Bounding H² instead of H: ten Majorana fermions with six couplings

The γᵢ are Hermitian, with γᵢγⱼ + γⱼγᵢ = 2δᵢⱼ, and act on 32 states, of both fermion parities. A string is a Hermitian product such as iγ₁γ₂, and squares to 1. Enclose the lowest eigenvalue E₀ of
  (a) H = 3iγ₂γ₆ − γ₁γ₂γ₅γ₇ + 4γ₁γ₂γ₉γ₁₀ + 2γ₁γ₄γ₈γ₁₀ + γ₂γ₃γ₄γ₆ − 3γ₂γ₄γ₇γ₉
  (b) H = 3iγ₂γ₆ + γ₁γ₂γ₅γ₇ + γ₁γ₂γ₉γ₁₀ + γ₁γ₄γ₈γ₁₀ − 3γ₂γ₃γ₄γ₆ − 2γ₂γ₄γ₇γ₉

Bounds are rounded outwards (lower ones down, upper ones up). Percentages come from the rounded numbers as printed.

(a) A sum Σ aP of mutually anticommuting strings squares to Σ a², so it is at least −√(Σ a²). Splitting the terms into such groups,
  3iγ₂γ₆ + 4γ₁γ₂γ₉γ₁₀ ≥ −√(9 + 16) = −5
  γ₂γ₃γ₄γ₆ − γ₁γ₂γ₅γ₇ ≥ −√(1 + 1) = −√2
  −3γ₂γ₄γ₇γ₉ + 2γ₁γ₄γ₈γ₁₀ ≥ −√(9 + 4) = −√13
and E₀ ≥ −5 − √2 − √13 ≥ −10.0198.

In H², only commuting pairs leave cross terms:
  2(3iγ₂γ₆)(2γ₁γ₄γ₈γ₁₀) = −12iγ₁γ₂γ₄γ₆γ₈γ₁₀
  2(3iγ₂γ₆)(γ₂γ₃γ₄γ₆) = −6iγ₃γ₄
  2(−γ₁γ₂γ₅γ₇)(4γ₁γ₂γ₉γ₁₀) = 8γ₅γ₇γ₉γ₁₀
  2(−γ₁γ₂γ₅γ₇)(−3γ₂γ₄γ₇γ₉) = 6γ₁γ₄γ₅γ₉
  2(4γ₁γ₂γ₉γ₁₀)(2γ₁γ₄γ₈γ₁₀) = −16γ₂γ₄γ₈γ₉
  2(4γ₁γ₂γ₉γ₁₀)(−3γ₂γ₄γ₇γ₉) = 24γ₁γ₄γ₇γ₁₀
  2(γ₂γ₃γ₄γ₆)(−3γ₂γ₄γ₇γ₉) = −6γ₃γ₆γ₇γ₉
So H² = 40 − 12iγ₁γ₂γ₄γ₆γ₈γ₁₀ − 6iγ₃γ₄ + 8γ₅γ₇γ₉γ₁₀ + 6γ₁γ₄γ₅γ₉ − 16γ₂γ₄γ₈γ₉ + 24γ₁γ₄γ₇γ₁₀ − 6γ₃γ₆γ₇γ₉.

Grouping again,
  −6iγ₃γ₄ − 6γ₃γ₆γ₇γ₉ − 16γ₂γ₄γ₈γ₉ + 24γ₁γ₄γ₇γ₁₀ − 12iγ₁γ₂γ₄γ₆γ₈γ₁₀ ≤ √(36 + 36 + 256 + 576 + 144) = 2√262
  6γ₁γ₄γ₅γ₉ + 8γ₅γ₇γ₉γ₁₀ ≤ 14 (term by term)
Thus H² ≤ 54 + 2√262 and E₀ ≥ −9.2937.

For an upper bound, start from the uniform mixture with γ₁γ₂γ₅γ₇ = γ₂γ₄γ₇γ₉ = 1, γ₁γ₂γ₉γ₁₀ = −1. With c = cos θ and s = sin θ, U = exp(iθG/2) has U†PU = cP + i·sPG if P anticommutes with G. Apply U in turn for
  G = γ₁γ₆γ₉γ₁₀, c₁ = 12/13, s₁ = −5/13
  G = iγ₂γ₄γ₅γ₇γ₈γ₁₀, c₂ = 12/13, s₂ = 5/13
Only products of the fixed strings have nonzero means in the starting state, so ⟨iγ₂γ₆⟩ = s₁c₂ = −60/169, ⟨γ₁γ₂γ₅γ₇⟩ = ⟨γ₂γ₄γ₇γ₉⟩ = c₁c₂ = 144/169, ⟨γ₁γ₂γ₉γ₁₀⟩ = −c₁ = −12/13, ⟨γ₁γ₄γ₈γ₁₀⟩ = −c₁s₂ = −60/169, ⟨γ₂γ₃γ₄γ₆⟩ = 0. This gives ⟨H⟩ = 3·(−60/169) − 144/169 + 4·(−12/13) + 2·(−60/169) − 3·(144/169) = −1500/169 ≤ −8.8757.

Hence −9.2937 ≤ E₀ ≤ −8.8757, a gap of 4.7% of the trial energy's depth below the spectrum's mean (at 0). Numerically (uncertified) E₀ ≈ −9.2051, so the upper bound has 79% of the slack.

(b) Grouping the terms,
  3iγ₂γ₆ − 2γ₂γ₄γ₇γ₉ ≥ −√(9 + 4) = −√13
  −3γ₂γ₃γ₄γ₆ + γ₁γ₂γ₅γ₇ + γ₁γ₄γ₈γ₁₀ ≥ −√(9 + 1 + 1) = −√11
  γ₁γ₂γ₉γ₁₀ ≥ −1
and E₀ ≥ −1 − √11 − √13 ≥ −7.9222.

The cross terms are
  2(3iγ₂γ₆)(γ₁γ₄γ₈γ₁₀) = −6iγ₁γ₂γ₄γ₆γ₈γ₁₀
  2(3iγ₂γ₆)(−3γ₂γ₃γ₄γ₆) = 18iγ₃γ₄
  2(γ₁γ₂γ₅γ₇)(γ₁γ₂γ₉γ₁₀) = −2γ₅γ₇γ₉γ₁₀
  2(γ₁γ₂γ₅γ₇)(−2γ₂γ₄γ₇γ₉) = −4γ₁γ₄γ₅γ₉
  2(γ₁γ₂γ₉γ₁₀)(γ₁γ₄γ₈γ₁₀) = −2γ₂γ₄γ₈γ₉
  2(γ₁γ₂γ₉γ₁₀)(−2γ₂γ₄γ₇γ₉) = 4γ₁γ₄γ₇γ₁₀
  2(−3γ₂γ₃γ₄γ₆)(−2γ₂γ₄γ₇γ₉) = 12γ₃γ₆γ₇γ₉
So H² = 25 − 6iγ₁γ₂γ₄γ₆γ₈γ₁₀ + 18iγ₃γ₄ − 2γ₅γ₇γ₉γ₁₀ − 4γ₁γ₄γ₅γ₉ − 2γ₂γ₄γ₈γ₉ + 4γ₁γ₄γ₇γ₁₀ + 12γ₃γ₆γ₇γ₉.

Grouping again,
  18iγ₃γ₄ + 12γ₃γ₆γ₇γ₉ − 2γ₂γ₄γ₈γ₉ + 4γ₁γ₄γ₇γ₁₀ − 6iγ₁γ₂γ₄γ₆γ₈γ₁₀ ≤ √(324 + 144 + 4 + 16 + 36) = 2√131
  −4γ₁γ₄γ₅γ₉ − 2γ₅γ₇γ₉γ₁₀ ≤ 6 (term by term)
Thus H² ≤ 31 + 2√131 and E₀ ≥ −7.3411.

For an upper bound, start from the uniform mixture with iγ₃γ₄ = 1, iγ₂γ₆ = −1. Apply U in turn for
  G = γ₄γ₆γ₇γ₉, c₁ = 4/5, s₁ = 3/5
  G = iγ₁γ₂γ₃γ₆γ₈γ₁₀, c₂ = 40/41, s₂ = 9/41
  G = iγ₁γ₃γ₄γ₆γ₉γ₁₀, c₃ = 40/41, s₃ = 9/41
  G = iγ₁γ₃γ₄γ₅γ₆γ₇, c₄ = 40/41, s₄ = −9/41
Then ⟨iγ₂γ₆⟩ = −c₁c₃c₄ = −1280/1681, ⟨γ₁γ₂γ₅γ₇⟩ = c₂c₃s₄ = −14400/68921, ⟨γ₁γ₂γ₉γ₁₀⟩ = −c₂s₃c₄ = −14400/68921, ⟨γ₁γ₄γ₈γ₁₀⟩ = −s₂c₃ = −360/1681, ⟨γ₂γ₃γ₄γ₆⟩ = c₂c₃c₄ = 64000/68921, ⟨γ₂γ₄γ₇γ₉⟩ = s₁c₂ = 24/41. This gives ⟨H⟩ = 3·(−1280/1681) − 14400/68921 − 14400/68921 − 360/1681 − 3·(64000/68921) − 2·(24/41) ≤ −6.8729.

Hence −7.3411 ≤ E₀ ≤ −6.8729, a gap of 6.8% of the trial energy's depth below the spectrum's mean (at 0). Numerically E₀ ≈ −7.1456, so the upper bound has 58% of the slack.